A static Holstein distortion of the attractive Hubbard model on the tetramerized chain at n = 1

Spin-½ electrons move on an infinite one-dimensional lattice with sites A, B, C, D, E, F, G and L in each cell. Each cell's bonds, with the far end's cell offset in brackets, are of three types:
  α (in tetramers): A–B, C–D, E–F, G–L, with t = 1
  β (in tetramers): B–C, F–G, with t = 1
  γ (between tetramers): D–E, L–A(1), with t = 0.3
Each site has two bonds.

  H = −Σ_bonds t T_ij + Σ_sites (U/2) q_i²,

with T_ij = Σ_σ (c†_iσ c_jσ + h.c.) and q_i = n_i − 1. Here U = −6. There is n = 1 electron per site, and e is the ground-state energy per site. A static distortion adds u n_i to H on B and C, and subtracts it on F and G, at an elastic cost Ku² per site, with |u| ≤ 4. For which K does the minimum of Φ = e(u) + Ku² provably lie at u ≠ 0, and where?

Bounds on e, Φ and |u| are rounded outwards (lower ones down, upper ones up), and the limits on K down. Gaps come from the printed numbers.

Lower bounds come from Anderson's argument. In a symmetry-averaged state equivalent terms have equal means, so one cell of H − μ Σ q_i has the same mean as any cluster operator h with the same total coefficient for each type of term. That mean is at least the lowest level of h over all particle numbers, or the sum of these if several clusters share h. The equivalent sites are A ~ D ~ E ~ L and B ~ C ~ F ~ G. At u ≠ 0 only the symmetries that keep the distortion count, so some types split. The coefficients are optimized on the sites B0 C0 D0 E0 (I) and E0 F0 G0 L0 (II), and then on A0 B0 C0 D0 E0 F0 G0, there with T_ij and S_i·S_j allowed on further pairs (S_i the spin at i), in 2 s a point. Sites are named by position, so B1 is site B of cell 1. Upper bounds are from matrix-product states of bond dimension up to 56. The gap between the two is given relative to the energy 0.3619 that the undistorted trial state gains over uncorrelated sites, filled at random so as to minimize just the on-site terms. At u = 0 these have energy −3.0000.

At u = 0, with sites numbered from 1 as listed, the coefficients on four sites round to
  h on I = −3.35 T_23 − 1.55 T_12 − 0.6 T_34 − 11.21 q_3² + 0.07 q_4² − 0.49 q_1² − 8.63 q_2².
  h on II = −0.65(T_12 + T_34)/2 − 0.45 T_23 − 0.86(q_1² + q_4²)/2 − 2.88(q_2² + q_3²)/2.
With 0, 1, 2, … electrons the lowest levels are about −20.26, −20.37, −22.68, −22.770, −22.769, −22.770, −22.68, −20.37, −20.26 on I; −3.74, −3.46, −4.14, −3.84, −4.261, −3.84, −4.14, −3.46, −3.74 on II. The proved minima give e ≥ [−22.7701 − 4.2614]/8 ≥ −3.3790. A separate certificate, not shown, has less rounded coefficients, and its own minima over all particle numbers give −3.3788.

At u = 2, the coefficients on four sites, at μ = 0.156, round to
  h on I = −2 T_23 − T_12 − 0.6 T_34 − 6 q_3² + 0.02 q_1² − 6.02 q_2² − 0.057 q_4² + 0.127 q_1 + 3.561 q_2 − 0.312 q_3 − 0.051 q_4.
  h on II = −2(T_12 + T_34)/2 − T_23 − 5.943(q_1² + q_4²)/2 − 6(q_2² + q_3²)/2 − 4.312(q_2 + q_3)/2 − 0.261(q_1 + q_4)/2.
The levels are about −15.38, −15.45, −16.656, −16.657, −16.656, −16.632, −16.58, −9.30, −8.73 on I; −7.37, −7.83, −12.54, −12.47, −16.518, −13.91, −16.518, −14.02, −16.516 on II. The proved minima give e ≥ [−16.6568 − 16.5184]/8 = −4.1469.

The table's other lower bounds, including all those on 7 sites, come from separate certificates that are not shown. Unless stated otherwise, what follows uses the better lower bound in each row.
u | lower bound, 4 sites | lower bound, 7 sites | upper bound | gap
0 | −3.3788 | −3.3623 | −3.3619 | 0.11%
0.25 | −3.4034 | −3.3879 | – | –
0.5 | −3.4698 | −3.4598 | −3.4593 | 0.14%
1 | −3.6772 | −3.6692 | −3.6688 | 0.11%
1.5 | −3.9089 | −3.9008 | −3.9006 | 0.055%
2 | −4.1469 | −4.1388 | −4.1385 | 0.083%
2.5 | −4.3875 | −4.3794 | −4.3792 | 0.055%
3 | −4.6299 | −4.6217 | −4.6215 | 0.055%
4 | −5.1177 | −5.1094 | – | –

The lattice distorts if some trial state has Φ below the lower bound at u = 0:
  u = 0.5: (−3.3623 + 3.4593)/0.5² proves it for K < 0.388
  u = 1: (−3.3623 + 3.6688)/1² proves it for K < 0.306
  u = 1.5: (−3.3623 + 3.9006)/1.5² proves it for K < 0.239
  u = 2: (−3.3623 + 4.1385)/2² proves it for K < 0.194
  u = 2.5: (−3.3623 + 4.3792)/2.5² proves it for K < 0.162
  u = 3: (−3.3623 + 4.6215)/3² proves it for K < 0.139
So u ≠ 0 for every K < 0.388. The bound from four sites would reach K < 0.322. If the trial energy at u = 0 were exact, the limit would be 0.389.

A symmetry reverses u, and e is concave in u since H is linear in it. So between grid points e lies above the chords of the lower bounds. At K = 0.31 the best trial state has Φ ≤ −3.4593 + 0.31 × 0.5² ≤ −3.3818.
range of u | slope of the chord | Φ is at least | verdict
0 to 0.25 | −0.1024 | −3.3708 | excluded
0.25 to 0.5 | −0.2876 | −3.3828 | possible
0.5 to 1 | −0.4188 | −3.3919 | possible
1 to 1.5 | −0.4632 | −3.3592 | excluded
1.5 to 2 | −0.476 | −3.2033 | excluded
2 to 2.5 | −0.4812 | −2.8988 | excluded
2.5 to 3 | −0.4846 | −2.4419 | excluded
3 to 4 | −0.4877 | −1.8317 | excluded
Solving for the crossings, and rounding outwards, leaves 0.4 ≤ |u| ≤ 0.86.

At K = 0.21, u = 1 gives Φ ≤ −3.4588, which leaves 0.95 ≤ |u| ≤ 1.22. At K = 0.6, u = 0 gives Φ ≤ −3.3619, which leaves |u| ≤ 0.18. At K = 2, u = 0 gives Φ ≤ −3.3619, which leaves |u| ≤ 0.06.